Order of two Bloch levels at M in a tetragonal lattice with space group P4/mnc

A particle in the infinite continuum has H = −∇² + V, with

V = 0.2 C₁ − 0.2 C₂ + 0.05 C₃
C₁ = cos x cos z + cos y cos z
C₂ = cos x cos y
C₃ = sin 2x sin y − sin x sin 2y

The coordinates are the phases bᵢ·r of the cell's reciprocal basis, so ∇² = ∂x² + ∂y² + 0.25∂z², with energies in units of ħ²b₁²/2m. Reciprocal vectors G = (h, j, l) have integer entries, and |G|² = h² + j² + 0.25l².

At Bloch vector k = (1/2, 1/2, 0), sector A is even under (x, y, z) → (x, y, −z), and odd under (−y + π, −x + π, z + π) and (y + π, x + π, z + π). Sector B is even under (−y + π, −x + π, z + π) and (y + π, x + π, z + π), and odd under (x, y, −z). Bound their lowest levels, E_A and E_B, and Δ = E_B − E_A.

Bounds are rounded outwards (lower ones down, upper ones up). Percentages, and bounds on Δ for this V, come from the printed numbers.

Term by term V ≥ −(0.2×2 + 0.2×1 + 0.05×2) = −0.7, and subdividing the cell proves V ≥ v = −0.601.

Sector A has symmetrized waves of kinetic energy 0.5, 0.75, 1.5, …, of which 14 are needed.

function | kinetic energy t | mean square
f₁ = cos(x/2 + y/2) | 0.5 | 1/2
f₂ = cos(x/2 − y/2) cos z | 0.75 | 1/4
f₃ = cos(x/2 + y/2) cos 2z | 1.5 | 1/4
f₄ = cos(3x/2 + y/2) − cos(x/2 + 3y/2) | 2.5 | 1
f₅ = cos(3x/2 − y/2) + cos(x/2 − 3y/2) | 2.5 | 1
f₆ = cos(3x/2 + y/2) cos z + cos(x/2 + 3y/2) cos z | 2.75 | 1/2
f₇ = cos(3x/2 − y/2) cos z − cos(x/2 − 3y/2) cos z | 2.75 | 1/2
f₈ = cos(3x/2 − y/2) cos 2z + cos(x/2 − 3y/2) cos 2z | 3.5 | 1/2
f₉ = cos(3x/2 + 3y/2) | 4.5 | 1/2
f₁₀ = cos(3x/2 − 3y/2) cos z | 4.75 | 1/4
f₁₁ = cos(5x/2 − y/2) − cos(x/2 − 5y/2) | 6.5 | 1
f₁₂ = cos(5x/2 + y/2) cos z − cos(x/2 + 5y/2) cos z | 6.75 | 1/2
f₁₃ = cos(5x/2 + 3y/2) − cos(3x/2 + 5y/2) | 8.5 | 1
f₁₄ = cos(5x/2 − 3y/2) cos z − cos(3x/2 − 5y/2) cos z | 8.75 | 1/2

C₁f₁ = f₂ + (1/2) f₆
C₂f₁ = (1/4) f₁ + (1/4) f₅ + (1/4) f₉
C₃f₁ = −(1/4) f₄ + (1/4) f₁₁ − (1/4) f₁₃
Vf₁ = −0.05 f₁ + 0.2 f₂ − 0.0125 f₄ − 0.05 f₅ + 0.1 f₆ − 0.05 f₉ + 0.0125 f₁₁ − 0.0125 f₁₃
C₁f₂ = (1/2) f₁ + (1/2) f₃ + (1/4) f₅ + (1/4) f₈
C₂f₂ = (1/4) f₂ + (1/4) f₆ + (1/4) f₁₀
C₃f₂ = (1/4) f₇ − (1/4) f₁₂ + (1/4) f₁₄
Vf₂ = 0.1 f₁ − 0.05 f₂ + 0.1 f₃ + 0.05 f₅ − 0.05 f₆ + 0.0125 f₇ + 0.05 f₈ − 0.05 f₁₀ − 0.0125 f₁₂ + 0.0125 f₁₄

So f₁ has energy θ = 0.5 − 0.05 = 0.45, and squared couplings (after normalization) w₂ = 0.2²/2 = 0.02, w₄ = 0.0125²×2 = 0.0003125, w₅ = 0.05²×2 = 0.005, w₆ = 0.1² = 0.01, w₉ = 0.05² = 0.0025, w₁₁ = 0.0125²×2 = 0.0003125 and w₁₃ = 0.0125²×2 = 0.0003125. Orthogonal to f₁ and f₂, H ≥ t + v ≥ 1.5 − 0.601 = 0.899. So E = 0.365 is a lower bound if the Schur complement of H − E on f₁ and f₂ is nonnegative. Each other function lowers that by at most the product of its couplings over t + v − E, which leaves 1/2 × [[a, b], [b, c]], with
a = 0.085 − 0.0053125/1.534 − 0.01/1.784 − 0.0025/3.534 − 0.0003125/5.534 − 0.0003125/7.534 ≥ 0.0751
c = 0.1675 − 0.005/0.534 − 0.005/1.534 − (17/6400)/1.784 − 0.0025/2.534 − 0.00125/3.784 − (1/6400)/5.784 − (1/6400)/7.784 ≥ 0.152
|b| = |0.1 + 0.005/1.534 + 0.005/1.784| ≤ 0.1061
As a > 0 and ac ≥ b², E_A ≥ 0.365. From above, f₁ + u f₂ has energy (0.45 + 0.2 u + 0.35 u²)/(1 + 0.5 u²), and u = −0.64 gives E_A ≤ 0.387.

Sector B starts at t = 0.75, 1.5, 2.75, …, of which 14 are needed.

function | t | mean square
g₁ = cos(x/2 + y/2) sin z | 0.75 | 1/4
g₂ = cos(x/2 − y/2) sin 2z | 1.5 | 1/4
g₃ = cos(3x/2 + y/2) sin z − cos(x/2 + 3y/2) sin z | 2.75 | 1/2
g₄ = cos(3x/2 − y/2) sin z + cos(x/2 − 3y/2) sin z | 2.75 | 1/2
g₅ = cos(x/2 + y/2) sin 3z | 2.75 | 1/4
g₆ = cos(3x/2 + y/2) sin 2z + cos(x/2 + 3y/2) sin 2z | 3.5 | 1/2
g₇ = cos(3x/2 − y/2) sin 2z − cos(x/2 − 3y/2) sin 2z | 3.5 | 1/2
g₈ = cos(3x/2 + 3y/2) sin z | 4.75 | 1/4
g₉ = cos(3x/2 − y/2) sin 3z + cos(x/2 − 3y/2) sin 3z | 4.75 | 1/2
g₁₀ = cos(3x/2 − 3y/2) sin 2z | 5.5 | 1/4
g₁₁ = cos(5x/2 − y/2) sin z − cos(x/2 − 5y/2) sin z | 6.75 | 1/2
g₁₂ = cos(5x/2 + y/2) sin 2z − cos(x/2 + 5y/2) sin 2z | 7.5 | 1/2
g₁₃ = cos(5x/2 + 3y/2) sin z − cos(3x/2 + 5y/2) sin z | 8.75 | 1/2
g₁₄ = cos(5x/2 − 3y/2) sin 2z − cos(3x/2 − 5y/2) sin 2z | 9.5 | 1/2

C₁g₁ = (1/2) g₂ + (1/4) g₆
C₂g₁ = (1/4) g₁ + (1/4) g₄ + (1/4) g₈
C₃g₁ = −(1/4) g₃ + (1/4) g₁₁ − (1/4) g₁₃
Vg₁ = −0.05 g₁ + 0.1 g₂ − 0.0125 g₃ − 0.05 g₄ + 0.05 g₆ − 0.05 g₈ + 0.0125 g₁₁ − 0.0125 g₁₃
C₁g₂ = (1/2) g₁ + (1/4) g₄ + (1/2) g₅ + (1/4) g₉
C₂g₂ = (1/4) g₂ + (1/4) g₆ + (1/4) g₁₀
C₃g₂ = (1/4) g₇ − (1/4) g₁₂ + (1/4) g₁₄
Vg₂ = 0.1 g₁ − 0.05 g₂ + 0.05 g₄ + 0.1 g₅ − 0.05 g₆ + 0.0125 g₇ + 0.05 g₉ − 0.05 g₁₀ − 0.0125 g₁₂ + 0.0125 g₁₄

Here θ = 0.75 − 0.05 = 0.7, and w₂ = 0.1² = 0.01, w₃ = 0.0125²×2 = 0.0003125, w₄ = 0.05²×2 = 0.005, w₆ = 0.05²×2 = 0.005, w₈ = 0.05² = 0.0025, w₁₁ = 0.0125²×2 = 0.0003125 and w₁₃ = 0.0125²×2 = 0.0003125. Keeping g₁ and g₂, with E = 0.6785 below 2.75 − 0.601:
a = 0.0215 − 0.0053125/1.4705 − 0.005/2.2205 − 0.0025/3.4705 − 0.0003125/5.4705 − 0.0003125/7.4705 ≥ 0.01481
c = 0.7715 − 0.015/1.4705 − 0.0053125/2.2205 − 0.005/3.4705 − 0.0025/4.2205 − 0.0003125/6.2205 − 0.0003125/8.2205 ≥ 0.75678
|b| = |0.1 + 0.005/1.4705 + 0.005/2.2205| ≤ 0.10566
As a > 0 and ac ≥ b², E_B ≥ 0.6785. From above, g₁ + u g₂ has energy (0.7 + 0.2 u + 1.45 u²)/(1 + u²), and u = −0.13 gives E_B ≤ 0.6869.

So far 0.2915 ≤ Δ ≤ 0.3219, which already puts A lower. Now let P project on a sector's n functions of least kinetic energy, listed above or not. Ritz's upper bound ignores the rest. Schur's lower bound keeps the couplings to them, but lowers V to −0.601 among them. Aronszajn's lowers W = V + 0.601 ≥ 0 to WP(PWP)⁻¹PW, and also bounds the second level, which Temple's inequality needs.

sector | n | Ritz (upper) | Schur | Aronszajn | Temple | (upper − best lower)/splitting | time
A | 1 | 0.45 | 0.09 | 0.12 | −0.32 | 107% | 5 ms
A | 3 | 0.385 | 0.367 | 0.368 | 0.298 | 5.5% | 5 ms
A | 8 | 0.3722 | 0.3705 | 0.3706 | 0.3579 | 0.52% | 4 ms
A | 20 | 0.370849 | 0.370784 | 0.370784 | 0.369653 | 0.021% | 6 ms
A | 45 | 0.37078955 | 0.37078931 | 0.37078931 | 0.37078164 | 7.8×10⁻⁵% | 10 ms
B | 1 | 0.700 | 0.652 | 0.656 | 0.607 | 14% | 4 ms
B | 5 | 0.6836 | 0.6796 | 0.6797 | 0.6704 | 1.3% | 4 ms
B | 11 | 0.68044 | 0.68031 | 0.68031 | 0.67947 | 0.042% | 4 ms
B | 27 | 0.6803231 | 0.6803215 | 0.6803215 | 0.6803067 | 0.00052% | 6 ms

Hence 0.30953195 ≤ Δ ≤ 0.30953379, and A is lower. Among all the levels at this k (uncertified), E_A is shared by bands 1 and 2 and E_B is shared by bands 5 and 6.

First-order perturbation theory gives Δ = 0.25. Second order gives 0.45 − 0.02/0.25 − 0.0053125/2 − 0.01/2.25 − 0.0025/4 − 0.0003125/6 − 0.0003125/8 ≈ 0.36218 for A, which is provably too low, by about 2.8% of |Δ|. For B it gives 0.7 − 0.01/0.75 − 0.0053125/2 − 0.005/2.75 − 0.0025/4 − 0.0003125/6 − 0.0003125/8 ≈ 0.68148, which is provably too high, by about 0.37% of |Δ|.

With λV in place of V, the two unrounded second-order sums predict Δ ≈ 0.25 + 0.06929 λ².

λ | predicted | certified Δ
−1 | 0.319 | [0.301, 0.302]
0.25 | 0.254 | [0.254, 0.255]
0.5 | 0.267 | [0.266, 0.267]
1 | 0.319 | [0.309, 0.310]
2 | 0.527 | [0.424, 0.425]
4 | 1.36 | [0.661, 0.662]